Bounding H² instead of H: five Pauli strings on two qubits

Each site has a spin ½ with Pauli matrices X, Y, Z, and a string is a product of these. Enclose the lowest eigenvalue E₀ of
  (a) H = −Z₁ + Y₁X₂ − 2X₁Z₂ − X₁Y₂ + 2Z₁Y₂
  (b) H = −Z₁ − Y₁X₂ + X₁Z₂ + 2X₁Y₂ + 3Z₁Y₂
  (c) H = −2Z₁ + Y₁X₂ + 4X₁Z₂ + 4X₁Y₂ − Z₁Y₂

Bounds are rounded outwards (lower ones down, upper ones up). Percentages come from the rounded numbers as printed.

(a) A sum Σ aP of mutually anticommuting strings squares to Σ a², so it is at least −√(Σ a²). Splitting the terms into such groups,
  −Z₁ − 2X₁Z₂ − X₁Y₂ ≥ −√(1 + 4 + 1) = −√6
  Y₁X₂ + 2Z₁Y₂ ≥ −3 (term by term)
and E₀ ≥ −3 − √6 ≥ −5.4495.

In H², only commuting pairs leave cross terms:
  2(−Z₁)(2Z₁Y₂) = −4Y₂
  2(Y₁X₂)(−2X₁Z₂) = 4Z₁Y₂
  2(Y₁X₂)(−X₁Y₂) = −2Z₁Z₂
  2(Y₁X₂)(2Z₁Y₂) = −4X₁Z₂
  2(−2X₁Z₂)(2Z₁Y₂) = 8Y₁X₂
So H² = 11 − 4Y₂ + 4Z₁Y₂ − 2Z₁Z₂ − 4X₁Z₂ + 8Y₁X₂. Shifting H cancels Y₁X₂: (H − 4)² = 27 − 4Y₂ + 8Z₁ − 12Z₁Y₂ − 2Z₁Z₂ + 12X₁Z₂ + 8X₁Y₂.

Grouping again,
  8Z₁ + 12X₁Z₂ + 8X₁Y₂ ≤ √(64 + 144 + 64) = 4√17
  −2Z₁Z₂ − 12Z₁Y₂ ≤ √(4 + 144) = 2√37
  −4Y₂ ≤ 4
Thus (H − 4)² ≤ 31 + 4√17 + 2√37 and E₀ ≥ −3.7239.

For an upper bound, take the state (unnormalized, with Z = 1 on ↑):
  4i|↑↑⟩ + 4|↑↓⟩ + i|↓↑⟩ − 2|↓↓⟩ on sites 1 and 2, with ⟨Z₁⟩ = 27/37, ⟨X₁Y₂⟩ = 8/37, ⟨X₁Z₂⟩ = ⟨Y₁X₂⟩ = 24/37, ⟨Z₁Y₂⟩ = −36/37
This gives ⟨H⟩ = −27/37 + 24/37 − 2·(24/37) − 8/37 + 2·(−36/37) = −131/37 ≤ −3.5405.

Hence −3.7239 ≤ E₀ ≤ −3.5405, a gap of 5.2% of the trial energy's depth below the spectrum's mean (at 0). Numerically (uncertified) E₀ ≈ −3.5469, so the lower bound has 97% of the slack.

(b) Grouping the terms,
  −Z₁ − Y₁X₂ ≥ −√(1 + 1) = −√2
  2X₁Y₂ + 3Z₁Y₂ ≥ −√(4 + 9) = −√13
  X₁Z₂ ≥ −1
and E₀ ≥ −1 − √2 − √13 ≥ −6.0198.

The cross terms are
  2(−Z₁)(3Z₁Y₂) = −6Y₂
  2(−Y₁X₂)(X₁Z₂) = 2Z₁Y₂
  2(−Y₁X₂)(2X₁Y₂) = −4Z₁Z₂
  2(−Y₁X₂)(3Z₁Y₂) = 6X₁Z₂
  2(X₁Z₂)(3Z₁Y₂) = −6Y₁X₂
So H² = 16 − 6Y₂ + 2Z₁Y₂ − 4Z₁Z₂ + 6X₁Z₂ − 6Y₁X₂. Shifting H cancels X₁Z₂ and Y₁X₂: (H − 3)² = 25 − 6Y₂ + 6Z₁ − 16Z₁Y₂ − 4Z₁Z₂ − 12X₁Y₂.

Grouping again,
  −4Z₁Z₂ − 6Y₂ ≤ √(16 + 36) = 2√13
  −12X₁Y₂ − 16Z₁Y₂ ≤ √(144 + 256) = 20
  6Z₁ ≤ 6
Thus (H − 3)² ≤ 51 + 2√13 and E₀ ≥ −4.6297.

For an upper bound, take the state:
  5i|↑↑⟩ + 6|↑↓⟩ + 2i|↓↑⟩ + |↓↓⟩ on sites 1 and 2, with ⟨Z₁⟩ = 28/33, ⟨X₁Y₂⟩ = −17/33, ⟨X₁Z₂⟩ = 4/33, ⟨Y₁X₂⟩ = 7/33, ⟨Z₁Y₂⟩ = −28/33
This gives ⟨H⟩ = −28/33 − 7/33 + 4/33 + 2·(−17/33) + 3·(−28/33) = −149/33 ≤ −4.5151.

Hence −4.6297 ≤ E₀ ≤ −4.5151, a gap of 2.5% of the trial energy's depth below the spectrum's mean (at 0). Numerically E₀ ≈ −4.5190, so the lower bound has 97% of the slack.

(c) Grouping the terms,
  −2Z₁ + 4X₁Z₂ + 4X₁Y₂ ≥ −√(4 + 16 + 16) = −6
  Y₁X₂ − Z₁Y₂ ≥ −2 (term by term)
and E₀ ≥ −8.

The cross terms are
  2(−2Z₁)(−Z₁Y₂) = 4Y₂
  2(Y₁X₂)(4X₁Z₂) = −8Z₁Y₂
  2(Y₁X₂)(4X₁Y₂) = 8Z₁Z₂
  2(Y₁X₂)(−Z₁Y₂) = 2X₁Z₂
  2(4X₁Z₂)(−Z₁Y₂) = 8Y₁X₂
So H² = 38 + 4Y₂ − 8Z₁Y₂ + 8Z₁Z₂ + 2X₁Z₂ + 8Y₁X₂. Shifting H cancels Z₁Y₂ and Y₁X₂: (H − 4)² = 54 + 4Y₂ + 16Z₁ + 8Z₁Z₂ − 30X₁Z₂ − 32X₁Y₂.

Grouping again,
  16Z₁ − 30X₁Z₂ − 32X₁Y₂ ≤ √(256 + 900 + 1024) = 2√545
  8Z₁Z₂ + 4Y₂ ≤ √(64 + 16) = 4√5
Thus (H − 4)² ≤ 54 + 4√5 + 2√545 and E₀ ≥ −6.4707.

For an upper bound, take the state:
  7|↑↑⟩ − 3|↓↑⟩ − 4i|↓↓⟩ on sites 1 and 2, with ⟨Z₁⟩ = 12/37, ⟨X₁Y₂⟩ = ⟨Y₁X₂⟩ = −28/37, ⟨X₁Z₂⟩ = −21/37, ⟨Z₁Y₂⟩ = −12/37
This gives ⟨H⟩ = −2·(12/37) − 28/37 + 4·(−21/37) + 4·(−28/37) + 12/37 = −236/37 ≤ −6.3783.

Hence −6.4707 ≤ E₀ ≤ −6.3783, a gap of 1.4% of the trial energy's depth below the spectrum's mean (at 0). Numerically E₀ ≈ −6.3852, so the lower bound has 93% of the slack.